Building Bazley's bound for ¹Σ⁺, ³Σ⁺ and ³Π in BH₃⁶⁺ (line, R = 2 bohr)

Two electrons move in the continuum around fixed nuclei: H(1), B, H(2) and H(3) lie on a line in that order, with spacing R, where R = 2. In atomic units Ĥ = h₁ + h₂ + 1/r₁₂, with h = −∇²/2 − 1/r_H(1) − 5/r_B − 1/r_H(2) − 1/r_H(3). Energies omit the nuclear repulsion, 1/2 + 2·5/2 + 1/4 + 5/4 + 1/6 ≈ 7.167. The point group is C∞v, of whose rotations about the z axis only multiples of 45° are used to sort the states. In each of the sectors ¹Σ⁺ (totally symmetric), ³Σ⁺ and ³Π (transforming like x), the levels are E₀ ≤ E₁ ≤ …, with each multiplet counted once. Which configurations carry the lower bound on E₀?

Bounds are rounded outwards (lower ones down, upper ones up). Gaps and percentages come from the printed numbers.

The states of h below −1.43 are counted by the eigenvalues above 1 of its Birman–Schwinger kernel. Expanding that in 2024 Sturmians, with a bound on the rest, shows that eigenvalue number 32 is at most 0.985, so there are only 31: 11×σ + 6×π + 3×δ + φ. Gaussian orbitals |i⟩ approximate those, and 7×σ + 3×π + δ more, marked °, allow for correlation. Bounds on their residuals prove h ≥ Σ eᵢ|i⟩⟨i| − 1.43(1 − P), where P projects on all 46. These are the main ones used below, with their radius about the centre of charge, their mean inverse distance from each kind of centre (which shows where they sit) and their e:

orbital | √⟨r²⟩ | ⟨1/r_H(1)⟩ | ⟨1/r_B⟩ | ⟨1/r_H(2)⟩ | ⟨1/r_H(3)⟩ | e
1σ | 0.608 | 0.50 | 5.01 | 0.50 | 0.25 | −13.767
2σ | 1.09 | 0.45 | 1.18 | 0.73 | 0.29 | −4.541
3σ | 1.54 | 0.66 | 1.23 | 0.42 | 0.23 | −4.394
1π | 1.17 | 0.47 | 1.27 | 0.48 | 0.25 | −4.318
4σ | 1.9 | 0.33 | 0.65 | 1.21 | 0.48 | −3.170
5σ | 2.5 | 1.18 | 0.67 | 0.35 | 0.22 | −2.870
2π | 2.0 | 0.41 | 0.60 | 0.56 | 0.30 | −2.599
6σ | 2.7 | 0.38 | 0.55 | 0.46 | 0.43 | −2.394
3π | 2.5 | 0.45 | 0.63 | 0.36 | 0.22 | −2.364
7σ | 3.1 | 0.23 | 0.46 | 0.52 | 0.89 | −2.234
11σ | 3.6 | 0.26 | 0.39 | 0.41 | 0.53 | −1.483
6π | 4.1 | 0.33 | 0.39 | 0.25 | 0.18 | −1.477
12σ° | 2.1 | 0.69 | 1.06 | 0.54 | 0.29 | −1.162
7π° | 2.3 | 0.42 | 1.02 | 0.42 | 0.26 | −0.859
14σ° | 2.6 | 0.56 | 1.00 | 0.39 | 0.21 | −0.555
8π° | 1.8 | 0.46 | 1.34 | 0.48 | 0.25 | −0.154
9π° | 0.82 | 0.49 | 3.54 | 0.49 | 0.25 | 5.324
18σ° | 0.80 | 0.52 | 8.04 | 0.49 | 0.25 | 8.841

Without repulsion a configuration has its bare energy, the sum of its e. A state with an electron outside P is only known to lie above −13.767 − 1.43 = −15.197, a ceiling on every bound from these orbitals. Bazley's projection restores part of the repulsion: by Cauchy–Schwarz, 1/r₁₂ is at least the operator that is (Q r₁₂ Q)⁻¹ on a set Q of configurations and 0 elsewhere, so that replacement lowers every level. A bound is set either by an eigenvalue of the matrix inside Q or by something left outside. Q starts from the lowest configuration. Each later step adds the lowest one outside if that holds the bound down, and otherwise the one that gains most at that step. The first few give a certificate: with their bare energies D on a diagonal and a rounded matrix M ≥ Q r₁₂ Q, completing squares in D + M⁻¹ − x leaves as many negative ones as there are eigenvalues below x. That is done with the exact M⁻¹ and shown rounded, without terms under 0.0005, and rounding M and x can leave it a little below the table's row for the same configurations. The conclusions use each table's last row, and not these short certificates.

¹Σ⁺ has 18·19/2 (σ⊗σ) + 9·10/2 (π⊗π) + 4·5/2 (δ⊗δ) + 1·2/2 (φ⊗φ) = 227 configurations. From above, 128 correlated Gaussians give −24.5311, which leaves 3.0029 to recover from bare (1σ)².

added to Q | its bare energy | bound set by | E₀ ≥ | recovered
(1σ)² | −13.767 − 13.767 = −27.534 | Q's matrix | −25.246 | 76.2%
1σ 18σ° | −13.767 + 8.841 = −4.926 | Q's matrix | −25.186 | 78.2%
1σ 3σ | −13.767 − 4.394 = −18.161 | Q's matrix | −25.116 | 80.5%
1σ 12σ° | −13.767 − 1.162 = −14.929 | Q's matrix | −25.101 | 81.0%
1σ 14σ° | −13.767 − 0.555 = −14.322 | Q's matrix | −25.086 | 81.5%
1σ 6σ | −13.767 − 2.394 = −16.161 | Q's matrix | −25.068 | 82.1%
1σ 7σ | −13.767 − 2.234 = −16.001 | Q's matrix | −25.047 | 82.8%
all 227 |  | Q's matrix | −24.757 | 92.5%

For the first three, with x = −25.122:

rows of M | rows of M⁻¹, to four decimals | diagonal of D + M⁻¹ − x
0.438  −0.079  −0.117 | 2.4291  0.4233  0.2606 | 0.0171
−0.079  0.505  −0.084 | 0.4233  2.0768  0.1825 | 22.2728
−0.117  −0.084  1.227 | 0.2606  0.1825  0.8523 | 7.8133

The quadratic form is about 22.273(v₂ + 0.019v₁ + 0.008v₃)² + 7.812(v₃ + 0.033v₁)² + 0.0006v₁². Outside Q nothing is below 1σ 2σ at −18.308, so E₀ ≥ −25.122, against the table's −25.116.

³Σ⁺ has 18·17/2 (σ⊗σ) + 9·8/2 (π⊗π) + 4·3/2 (δ⊗δ) = 195 configurations. From above, 256 correlated Gaussians give −17.3460, which leaves 0.9620 to recover from bare 1σ 2σ.

added to Q | its bare energy | bound set by | E₀ ≥ | recovered
1σ 2σ | −13.767 − 4.541 = −18.308 | 1σ 3σ | −18.161 | 15.3%
1σ 3σ | −13.767 − 4.394 = −18.161 | Q's matrix | −17.462 | 87.9%
1σ 4σ | −13.767 − 3.170 = −16.937 | Q's matrix | −17.445 | 89.7%
1σ 7σ | −13.767 − 2.234 = −16.001 | Q's matrix | −17.437 | 90.5%
1σ 12σ° | −13.767 − 1.162 = −14.929 | Q's matrix | −17.428 | 91.5%
1σ 5σ | −13.767 − 2.870 = −16.637 | Q's matrix | −17.419 | 92.4%
1σ 11σ | −13.767 − 1.483 = −15.250 | Q's matrix | −17.415 | 92.8%
all 195 |  | Q's matrix | −17.370 | 97.5%

For the first three, with x = −17.446:

rows of M | rows of M⁻¹, to four decimals | diagonal of D + M⁻¹ − x
1.163  −0.058  −0.288 | 0.8909  0.0283  0.1199 | 0.0289
−0.058  1.249  0.136 | 0.0283  0.8072  −0.0482 | 0.0922
−0.288  0.136  2.108 | 0.1199  −0.0482  0.4939 | 1.0029

The quadratic form is about 1.003(v₃ + 0.120v₁ − 0.048v₂)² + 0.0899(v₂ + 0.379v₁)² + 0.0017v₁². Outside Q nothing is below 1σ 5σ at −16.637, so E₀ ≥ −17.446, against the table's −17.445.

³Π has 18·9 (σ⊗π) + 9·4 (π⊗δ) + 4·1 (δ⊗φ) = 202 configurations. From above, 256 correlated Gaussians give −16.9920, which leaves 1.0930 to recover from bare 1σ 1π.

added to Q | its bare energy | bound set by | E₀ ≥ | recovered
1σ 1π | −13.767 − 4.318 = −18.085 | Q's matrix | −17.138 | 86.6%
1σ 3π | −13.767 − 2.364 = −16.131 | Q's matrix | −17.110 | 89.2%
1σ 7π° | −13.767 − 0.859 = −14.626 | Q's matrix | −17.099 | 90.2%
1σ 6π | −13.767 − 1.477 = −15.244 | Q's matrix | −17.087 | 91.3%
1σ 9π° | −13.767 + 5.324 = −8.443 | Q's matrix | −17.080 | 91.9%
1σ 8π° | −13.767 − 0.154 = −13.921 | Q's matrix | −17.073 | 92.6%
3σ 1π | −4.394 − 4.318 = −8.712 | Q's matrix | −17.068 | 93.0%
all 202 |  | Q's matrix | −17.019 | 97.5%

For the first three, with x = −17.101:

rows of M | rows of M⁻¹, to four decimals | diagonal of D + M⁻¹ − x
1.057  −0.317  −0.131 | 1.0041  0.1542  0.0953 | 0.0201
−0.317  2.234  −0.275 | 0.1542  0.4798  0.0833 | 1.4498
−0.131  −0.275  1.826 | 0.0953  0.0833  0.5670 | 3.0420

The quadratic form is about 3.042(v₃ + 0.031v₁ + 0.027v₂)² + 1.447(v₂ + 0.105v₁)² + 0.0013v₁². Outside Q nothing is below 1σ 2π at −16.366, so E₀ ≥ −17.101, against the table's −17.099.

Taking out of the full Q every configuration with an orbital of one symmetry lowers the bounds by:

orbitals | ¹Σ⁺ | ³Σ⁺ | ³Π
σ | 2.777 (to bare (1σ)²) | 0.938 (to bare 1σ 2σ) | 1.066 (to bare 1σ 1π)
π | 0.091 | 0.010 | 1.066 (to bare 1σ 1π)
δ | 0.001 | 0.001 | 0.011
φ | under 0.001 | unused | under 0.001

The full bounds took 51 s. In the vector that attains each (uncertified), the slack comes from the projected repulsion and from replacing h by e. Those two parts reach from the unrounded bound up to that vector's own true energy, and so need not add up to the gap to the Gaussians' upper bound. That gap is also given relative to the ionization energy (the ion's ground energy, from a separate trial function, less this level's upper bound: −13.750 + 24.531 = 10.781 for ¹Σ⁺, −13.750 + 17.346 = 3.596 for ³Σ⁺, −13.750 + 16.992 = 3.242 for ³Π).

sector | leading weights | true − projected repulsion | ⟨h₁ + h₂⟩ − bare | gap
¹Σ⁺ | (1σ)² 0.992, 1σ 3σ 0.0034, 1σ 18σ° 0.00088 | 2.8829 − 2.6801 = 0.2028 | 0.0371 | 0.2259 (2.1%)
³Σ⁺ | 1σ 2σ 0.771, 1σ 3σ 0.184, 1σ 4σ 0.030 | 0.8418 − 0.8375 = 0.0043 | 0.0224 | 0.0240 (0.67%)
³Π | 1σ 1π 0.969, 1σ 3π 0.022, 1σ 2π 0.0022 | 1.0039 − 0.9962 = 0.0077 | 0.0211 | 0.0270 (0.83%)